Rabi model with a Kerr term: seventh level of a sector

A doublet (σz = ±1, σ₊ = σ₋† = |↑⟩⟨↓|) couples to an untruncated oscillator a. In units of a's quantum,
H = a†a + 0.25σz + 0.1a†²a² + 0.6(a + a†)(σ₊ + σ₋).
Enclose the seventh-lowest eigenvalue E among the states that H connects to |0,↑⟩ (no quanta).

Bounds are rounded outwards (lower ones down, upper ones up). Gaps come from the printed numbers.

aσ₋ annihilates |0,↑⟩, and a†σ₋ and a†σ₊ alternately generate |0,↑⟩, |1,↓⟩, |2,↑⟩, |3,↓⟩, |4,↑⟩, …. In this chain d(n) = ⟨n|H|n⟩ and β(n) = ⟨n−1|H|n⟩², counting sites from 0.
|2j,↑⟩: d(2j) = 2j + 0.25 + 0.1(2j)(2j−1) = 0.4j² + 1.8j + 0.25, β(2j) = 0.36(2j).
|2j+1,↓⟩: d(2j+1) = (2j+1) − 0.25 + 0.1(2j+1)(2j) = 0.4j² + 2.2j + 0.75, β(2j+1) = 0.36(2j+1).
Thus d = 0.25, 0.75, 2.45, 3.35, 5.45, 6.75, 9.25, 10.95, … and β = 0, 0.36, 0.72, 1.08, 1.44, 1.8, 2.16, 2.52, ….

For any weight q > 0, a link can lower the energy by at most qψ(n)² + (β/q)ψ(n−1)², by a completed square. So H ≥ diag R, with R(n) = d(n) − q(n) − β(n+1)/q(n+1) and q(0) = 0. For the tail, q(2j) = 0.5(2j) and q(2j+1) = 0.5(2j+1) give
R(2j) = 0.4j² + 1.8j + 0.25 − 0.5(2j) − 0.72 = 0.4j² + 0.8j − 0.47,
R(2j+1) = 0.4j² + 2.2j + 0.75 − 0.5(2j+1) − 0.72 = 0.4j² + 1.2j − 0.47.
Beyond site 10, R(n) ≥ R(11) = 15.53 ≥ x = 8.876, so there the pivots of H − x, eliminated inwards by p(n) = d(n) − x − β(n+1)/p(n+1), are at least q(n). From q(11) = 5.5, rounding down:
p(10): 10.374 − 3.96/5.5 → 9.654
p(9): 7.074 − 3.6/9.654 → 6.701
p(8): 4.974 − 3.24/6.701 → 4.49
p(7): 2.074 − 2.88/4.49 → 1.432
p(6): 0.374 − 2.52/1.432 → −1.386
p(5): −2.126 + 2.16/1.386 → −0.568
p(4): −3.426 + 1.8/0.568 → −0.257
p(3): −5.526 + 1.44/0.257 → 0.077
p(2): −6.426 − 1.08/0.077 → −20.452
p(1): −8.126 + 0.72/20.452 → −8.091
p(0): −8.626 + 0.36/8.091 → −8.582
With six negative pivots, Sylvester's law of inertia allows at most six levels below x, so E ≥ 8.876.

Cutting the chain after site 10 can only raise each level (Ritz). At x = 8.878, rounding up:
p(10): 10.372 → 10.372
p(9): 7.072 − 3.6/10.372 → 6.725
p(8): 4.972 − 3.24/6.725 → 4.491
p(7): 2.072 − 2.88/4.491 → 1.431
p(6): 0.372 − 2.52/1.431 → −1.389
p(5): −2.128 + 2.16/1.389 → −0.572
p(4): −3.428 + 1.8/0.572 → −0.281
p(3): −5.528 + 1.44/0.281 → −0.403
p(2): −6.428 + 1.08/0.403 → −3.748
p(1): −8.128 + 0.72/3.748 → −7.935
p(0): −8.628 + 0.36/7.935 → −8.582
Seven are negative, so E < 8.878.

Likewise, with more digits and enough sites to converge, for levels 1 to 8:
level | uncoupled | lower | upper
1 | 0.25 | −0.2591 | −0.2590
2 | 0.75 | 0.7949 | 0.7950
3 | 2.45 | 1.9724 | 1.9725
4 | 3.35 | 3.5373 | 3.5374
5 | 5.45 | 5.0352 | 5.0353
6 | 6.75 | 6.9828 | 6.9829
7 | 9.25 | 8.8770 | 8.8771
8 | 10.95 | 11.1985 | 11.1986
Levels 1 and 2 stay at least 1.05 apart.

Levels 6 to 8 have the mean spacing D ≈ 2.11. Each row is a separate certificate, whose pivots keep more digits than the worked ones.
last site kept | lower (pivots) | upper (chain cut there) | gap/D | time
6 | 6.73 (tail) | 10.01 | 1.6 | 3 ms
7 | 8.84 | 9.10 | 0.12 | 3 ms
8 | 8.864 | 8.900 | 0.017 | 4 ms
9 | 8.8756 | 8.8783 | 0.0013 | 4 ms
11 | 8.8770065 | 8.8770089 | 1.1e-6 | 4 ms
12 | 8.877008012 | 8.877008051 | 1.8e-8 | 3 ms
(tail): set by the least R further out.

The uncertified eigenvector's largest weights are 35% on |7,↓⟩, 29% on |6,↑⟩ and 26% on |5,↓⟩, with ⟨a†a⟩ ≈ 6.11 and ⟨σz⟩ ≈ −0.231.